Which of P, Q, G, T1 and T2 are needed: 4 electrons in 7 orbitals of TiH(CH₂)⁺

TiH(CH₂)⁺, bent to 120°. Its heavy atoms lie in the xy plane. Bond lengths in Å: Ti–H2 1.73; Ti–C 1.87. We keep 4 electrons in 7 localized RHF/def2-SVP orbitals, and freeze the other 26. Filled in the mean field: 1 = σ(Ti–H2), 2 = π(Ti–C). Empty: 3 = sd(Ti), 4 = d(Ti), 5 = π*(Ti–C), 6 = dx²−y²(Ti), 7 = σ*(Ti–H2).

H = Σ h_pq E_pq + ½ Σ (pq|rs)(E_pq E_rs − δ_qr E_ps), where E_pq = a_p†a_q + b_p†b_q, and a and b annihilate up and down electrons. Our bounds are for this finite model, defined by these rounded integrals, with h_pq = h_qp, (pq|rs) = (qp|rs) = (rs|pq) and all others zero. Repulsion integrals under 12 were replaced by their mean field. All energies are in millihartree.
h11 = −1671, h22 = −1640, h33 = −1550, h44 = −1740, h55 = −1234, h66 = −1651, h77 = −1231, h12 = −87, h13 = 97, h15 = 26, h16 = −68, h17 = 24, h25 = −188, h26 = 36, h27 = −34, h35 = −10, h37 = 238, h56 = 4, h57 = −2, h67 = −28
(11|11) = 499, (11|22) = 294, (11|33) = 292, (11|44) = 338, (11|55) = 239, (11|66) = 340, (11|77) = 329, (22|22) = 477, (22|33) = 408, (22|44) = 490, (22|55) = 402, (22|66) = 495, (22|77) = 352, (33|33) = 444, (33|44) = 496, (33|55) = 307, (33|66) = 460, (33|77) = 343, (44|44) = 636, (44|55) = 352, (44|66) = 567, (44|77) = 392, (55|55) = 491, (55|66) = 372, (55|77) = 298, (66|66) = 591, (66|77) = 388, (77|77) = 332
(12|12) = 15, (15|15) = 15, (16|16) = 28, (17|17) = 60, (23|23) = 13, (24|24) = 19, (25|25) = 124, (26|26) = 14, (27|27) = 15, (34|34) = 15, (36|36) = 16, (37|37) = 57, (46|46) = 21, (57|57) = 13, (67|67) = 24
(11|12) = 45, (11|13) = −28, (11|15) = −41, (11|16) = −25, (11|17) = −88, (11|25) = 52, (11|26) = −18, (11|37) = −32, (11|56) = 13, (11|57) = 31, (11|67) = 24, (22|13) = −35, (22|15) = 16, (22|16) = 46, (22|17) = 32, (22|25) = 84, (22|27) = 20, (22|37) = −97, (22|67) = −15, (33|13) = −34, (33|16) = 40, (33|17) = 34, (33|25) = 106, (33|27) = 16, (33|37) = −102, (44|12) = 16, (44|13) = −49, (44|16) = 59, (44|17) = 42, (44|25) = 147, (44|26) = −12, (44|27) = 25, (44|36) = −16, (44|37) = −134, (55|12) = −19, (55|13) = −20, (55|15) = 40, (55|16) = 28, (55|17) = 18, (55|25) = −47, (55|37) = −57, (55|67) = −29, (66|12) = 14, (66|13) = −46, (66|16) = 56, (66|17) = 33, (66|25) = 136, (66|27) = 23, (66|37) = −122, (66|67) = −13, (77|12) = 16, (77|13) = −29, (77|25) = 60, (77|37) = −62
(12|17) = −14, (12|25) = 17, (13|25) = −17, (13|37) = 19, (15|17) = 20, (15|25) = −18, (16|17) = 27, (16|25) = 20, (16|37) = −20, (17|25) = 16, (17|37) = −20, (17|57) = −13, (17|67) = −15, (25|37) = −46

We want the energy E of the lowest singlet to within 4. In which order should the standard conditions be added, and which make others redundant? The variational 2-RDM (two-electron reduced density matrix) lower bound, or bootstrap, is a semidefinite program. Its unknowns are the one- and two-body moments (expectation values), and it minimizes ⟨H⟩ under conditions that the true state meets. The moments that it finds, the minimizer, need not be those of any state. They can be taken real, and averaged over spin rotations and the changes of orbitals' signs that leave H unchanged. They obey the sum rules ⟨N⟩ = 4, ⟨E_pq N⟩ = 4⟨E_pq⟩ and ⟨S²⟩ = 0, with ⟨b_p†a_q S₊⟩ = 0 since S₊ = Σ a_p†b_p annihilates a singlet. The usual conditions are ⟨O†O⟩ ≥ 0 for every O that removes two electrons (the P condition), adds two (Q) or moves one (G), and each splits into a singlet and a triplet block by the spin of O. We start with G alone. We leave aside doublet T2, which is by far the largest block. At each step we try several further conditions, and keep the cheapest that meets the target, or else the cheapest that gains at least two thirds as much as the best.

For orbital 1, say, α1 = a1†a1, β1 = b1†b1, α1′ = 1 − α1, n1 = E11, m1 = 2 − n1, S1 is its spin, and z1, s1 and d1 project on zero, single and double occupation. A configuration lists the number of electrons in each orbital. The upper bound comes from a trial state, here the lowest singlet eigenvector, at −4557.044. Its main configurations, with their weights rounded down, are 2200000 74.7%, 1210000 4.7%, 2000200 4.5%, 2110000 3.9%, 1110100 1.9%, 2100100 1.6%. Numbers are computed in floating point unless they are called proved. Proved bounds are rounded outwards. Unproved energies and gains can be off by 1 in their last digit, as we round them so that they add up. Working uses the printed numbers, an expectation value given without working uses the unrounded moments, and a 0 may be a small number rounded.

Step 1. G alone gives −4621.914, which leaves a gap of 64.870. We show a few of the moments, rounded, in units of 10⁻³. We mostly pick ones that differ a lot from the trial state's, or that a test below depends on.
moment | meaning | trial state | minimizer
m2 | holes in π(Ti–C) | 268 | 783
n4 | electrons in d(Ti) | 10 | 348
z1 | σ(Ti–H2) empty | 16 | −40
E52 | an electron from π(Ti–C) to π*(Ti–C) | −189 | −206
E43² | a pair from sd(Ti) to d(Ti) | 9 | −435
E64² | a pair from d(Ti) to dx²−y²(Ti) | 5 | −165
E21m1 | an electron from σ(Ti–H2) to π(Ti–C), times holes in σ(Ti–H2) | 2 | 86
Against the trial state, the minimizer changes the terms of H that move no electrons by +51.60. Among the others, it saves most on moving an electron from π(Ti–C) to π*(Ti–C) (−27.81), then an electron from σ(Ti–H2) to π(Ti–C) (−9.66), then an electron from sd(Ti) to σ*(Ti–H2) (−8.84).
With K = n3 + n4 + n5 + n6 + n7 electrons excited, ⟨K(K − 1)⟩/⟨K⟩ would be 1 for double excitations alone. It is 0.79 in the trial state and 1.04 in the minimizer, whose excitations come in larger bunches.

To find the numbered tests, we scan thousands of simple inequalities at the minimizer, and pick a few that it breaks, favouring short ones with a large estimated gain.

(1) This tests the amplitude for moving an electron from σ(Ti–H2) to π(Ti–C) with the Q operators u = a1†b1† and v = a1†b2†.
⟨u†u⟩ = ⟨α1′β1′⟩ = −40, which is already impossible
⟨v†v⟩ = ⟨α1′β2′⟩ = 126
⟨u†v⟩ = ⟨−b2†b1α1′⟩ = −43
For O = 3u + v, ⟨O†O⟩ = 9(−40) + 126 + 6(−43) = −492, which is impossible. The trial state gives 158.

(2) This tests the amplitude for moving a pair from sd(Ti) to d(Ti) with the P operators u = a3b3, v = a4b4 and w = a6b6.
⟨u†u⟩ = ⟨α3β3⟩ = 20
⟨v†v⟩ = ⟨α4β4⟩ = 98
⟨w†w⟩ = ⟨α6β6⟩ = −11, which is already impossible
⟨u†v⟩ = ⟨a4†b4†b3a3⟩ = −217
⟨u†w⟩ = ⟨a6†b6†b3a3⟩ = −37
⟨v†w⟩ = ⟨a6†b6†b4a4⟩ = −83
For O = u + v + w, ⟨O†O⟩ = 20 + 98 + (−11) + 2(−217) + 2(−37) + 2(−83) = −567, which is impossible. The trial state gives 32.

Erdahl's T1 condition is ⟨O†O + OO†⟩ ≥ 0 for any sum O of products of three annihilators. The three-body terms cancel. T2 is like T1, but for products of a creator followed by two annihilators. Doublet or quartet limits O to that spin.
A condition's cost is its number of Lagrange multipliers: one for an equation or inequality, and r(r + 1)/2 for each spin block with r rows, which makes 3724 for P, Q and G. Its least eigenvalue is that of its matrix at the current minimizer, in the moments' units, with a row for each distinct product of operators. Its gain is the rise in the bound when we add it and solve again.
condition | cost | least eigenvalue | gain
singlet P | 406 | −447 | 45.091
triplet P | 231 | −79 | 13.412
singlet Q | 406 | −169 | 13.322
triplet Q | 231 | 46 | 0.000
doublet T1 | 6328 | −356 | 40.587
quartet T1 | 630 | −54 | 4.954
quartet T2 | 10878 | −174 | 38.105
We keep singlet P, and the gap falls to 19.779.

Step 2.
moment | meaning | trial state | minimizer
n4 | electrons in d(Ti) | 10 | 208
z1 | σ(Ti–H2) empty | 16 | −35
n3n4 | electrons in sd(Ti) times electrons in d(Ti) | 0 | −117
S1·S2 | spin correlation of σ(Ti–H2) and π(Ti–C) | −11 | −125
E52 | an electron from π(Ti–C) to π*(Ti–C) | −189 | −247

(3) An odd number of electrons in sd(Ti), d(Ti) and σ*(Ti–H2) leaves a net spin. With Y = n3 + n4 + n7 − 1 and T = S3 + S4 + S7, Y + 2Tz is odd, so its square is at least 1, and averaging over rotations gives 3Y² + 4T² ≥ 3.
⟨Y²⟩ = ⟨1 − n3 − n4 − n7 + 2 d3 + 2 d4 + 2 d7 + 2 n3n4 + 2 n3n7 + 2 n4n7⟩ = 1000 − 271 − 208 − 52 + 2(24) + 2(58) + 2(9) + 2(−117) + 2(23) + 2(−29) = 405
⟨T²⟩ = ⟨¾ s3 + ¾ s4 + ¾ s7 + 2 S3·S4 + 2 S3·S7 + 2 S4·S7⟩ = ¾(223) + ¾(93) + ¾(35) + 2(−31) + 2(−5) + 2(−8) ≈ 175
⟨3Y² + 4T² − 3⟩ = 3(405) + 4(175) − 3000 = −1085, which is impossible. The trial state gives 9.6.

(4) This tests the amplitude for moving an electron from sd(Ti) to σ*(Ti–H2) with the T1 operators u = a1b1a7 and v = a1b1a3, writing (u,v) for ⟨u†v + vu†⟩.
(u,u) = ⟨α1β1α7 + α1′β1′α7′⟩ = ⟨α7 + α1′β1′ − α1′α7 − β1′α7⟩ = 26 + (−35) − 18 − 11 = −38, which is already impossible
(v,v) = ⟨α1β1α3 + α1′β1′α3′⟩ = ⟨α3 + α1′β1′ − α1′α3 − β1′α3⟩ = 135 + (−35) − 73 − 8 = 19
(u,v) = ⟨a7†a3 − a7†a3α1′ − a7†a3β1′⟩ = −40 − (−17) − (−2) = −21
For O = 2u + v, (O,O) = 4(−38) + 19 + 4(−21) = −217, which is impossible. The trial state gives 59.

condition | cost | least eigenvalue | gain
triplet P | 231 | −63 | 9.648
singlet Q | 406 | −83 | 7.440
triplet Q | 231 | −9.2 | 0.098
doublet T1 | 6328 | −88 | 12.065
quartet T1 | 630 | −40 | 3.622
quartet T2 | 10878 | −61 | 11.887
We keep triplet P, and the gap falls to 10.131.

Step 3. The unit is now 10⁻⁴.
moment | meaning | trial state | minimizer
m1 | holes in σ(Ti–H2) | 1311 | 2507
n4 | electrons in d(Ti) | 97 | 786
z1 | σ(Ti–H2) empty | 164 | −104
m1n7 | holes in σ(Ti–H2) times electrons in σ*(Ti–H2) | 460 | 598
E52 | an electron from π(Ti–C) to π*(Ti–C) | −1893 | −2253
⟨K(K − 1)⟩/⟨K⟩ is 0.91, against 0.79 in the trial state.

(5) This tests a diagonal element of T1 on σ(Ti–H2) and σ*(Ti–H2), with u = a1b1a7.
(u,u) = ⟨α1β1α7 + α1′β1′α7′⟩ = ⟨α7 + α1′β1′ − α1′α7 − β1′α7⟩ = 259 + (−104) − 182 − 117 = −144, which is impossible. The trial state gives 104.

(6) This tests the amplitude for moving a pair from σ(Ti–H2) to σ*(Ti–H2) with the Q operators u = a1†b1†, v = a2†b5† and w = a7†b7†.
⟨u†u⟩ = ⟨α1′β1′⟩ = −104, which is already impossible
⟨v†v⟩ = ⟨α2′β5′⟩ = ⟨α2′ − α2′β5⟩ = 1904 − 735 = 1169
⟨w†w⟩ = ⟨α7′β7′⟩ = ⟨1 − α7 − β7 + α7β7⟩ = 10000 − 259 − 259 + 102 = 9584
⟨u†v⟩ = ⟨a2†b5†b1a1⟩ = −232
⟨u†w⟩ = ⟨a7†b7†b1a1⟩ = −702
⟨v†w⟩ = ⟨a7†b7†b5a2⟩ = 86
For O = 12u + 2v + w, ⟨O†O⟩ = 144(−104) + 4(1169) + 9584 + 48(−232) + 24(−702) + 4(86) = −28356, which is impossible. The trial state gives 17883.

condition | cost | least eigenvalue | gain
singlet Q | 406 | −520 | 4.475
triplet Q | 231 | 179 | 0.000
doublet T1 | 6328 | −534 | 6.851
quartet T1 | 630 | 23 | 0.000
quartet T2 | 10878 | −313 | 3.753
The last addition has cut the gain of quartet T1 from 3.622 to 0.000. We keep doublet T1, and the gap falls to 3.280.

That meets the target. Have later blocks made earlier ones redundant? We try without each, as long as one of P, Q and G stays whole to keep the moments bounded.
without | cost saved | gap
singlet G | 1225 | 21.491
triplet G | 1225 | 4.593
singlet P | 406 | 13.922
triplet P | 231 | 7.714
doublet T1 | 6328 | 10.131
The target needs each of these.

T2′ extends T2 by letting each of its two squares add its own single annihilators, on any of the same orbitals, to O.
We are left with singlet G, triplet G, singlet P, triplet P and doublet T1, which cost 9415 and leave 3.280. For comparison, P, Q and G leave 5.656, and all nine blocks leave 1.988. Adding all of T2′ to those, at a cost of 74781, would leave 0.316.

For the conditions that we kept, the Lagrange multipliers write H as a constant plus terms with nonnegative expectation values (a sum-of-squares certificate, too long to print). Rounding them and the trial state, checking in exact arithmetic and rounding the result outwards proves −4560.325 ≤ E ≤ −4557.044.
Evaluating the certificate in the trial state shows where the remaining gap is, rounded so as to add up: 1.335 in singlet G, 0.280 in triplet G, 0.532 in singlet P, 0.331 in triplet P and 0.802 in doublet T1.